Extinction rate of a population with infection, one-way infection and erosion

Each site of an infinite chain is empty (0) or holds a particle (1). Strings of adjacent sites change as follows:
1 → 0 at rate 1
10 → 11 and 01 → 11 at rate 0.75 each
10 → 11 at rate 0.5
10 → 00 and 01 → 00 at rate 1 each
Bound the gap α above the empty state: the supremum of the rates at which the mean particle number decays exponentially from every finite start.

Bounds are rounded outwards (lower ones down, upper ones up). The percentage comes from the printed bounds.

Let [w] count the occurrences of a pattern w, with * for any site, and let a prime denote the expected rate of change. Empty sites can be eliminated, as in [10] = [1] − [11]. Then
[1]′ = −[1]

Lower bounds. These equations need not close. It is enough to find a combination F, at least a multiple of the particle number, with F′ ≤ −γF in every finite configuration; then α ≥ γ.
- F = [1] has F′ = −[1]. On the configurations 1, 11, 101, 111, 1001, 1011, 1101, 1111, −F′/F is 1.00, 1.00, 1.00, 1.00, 1.00, 1.00, 1.00, 1.00. In general −F′ − F = 0 ≥ 0, so α ≥ 1.

Upper bounds. Ending the process once its particles span more than 3 sites only speeds the decay. The shapes 1, 11, 101, 111 then have the generator G = [[−5,2,0,0], [4,−6,0,2], [6,0,−10,2], [0,4,1,−7]]. The vector f = (16, 26, 17, 23) has −Gf = (28, 46, 28, 40) ≤ 1.77f, so α ≤ 1.77. Widths 2, 4, 6, 9, 12 with f optimized give 2.63, 1.38, 1.11, 1.015, 1.0020 (the last in 4 s).

An F with F′ ≥ −γF likewise gives α ≤ γ. Linear programs over the patterns up to each length, verified in integers, give:
length | α ≥ | α ≤ | seconds
1 | 1.00000 | 1.00000 | 0.2
2 | 1.00000 | 1.00000 | 0.2
3 | 1.00000 | 1.00000 | 0.2
4 | 1.00000 | 1.00000 | 0.2
5 | 1.00000 | 1.00000 | 0.2
6 | 1.00000 | 1.00000 | 0.4
8 | 1.00000 | 1.00000 | 7

So α = 1 exactly. Counts of single sites reach 100% of the upper bound.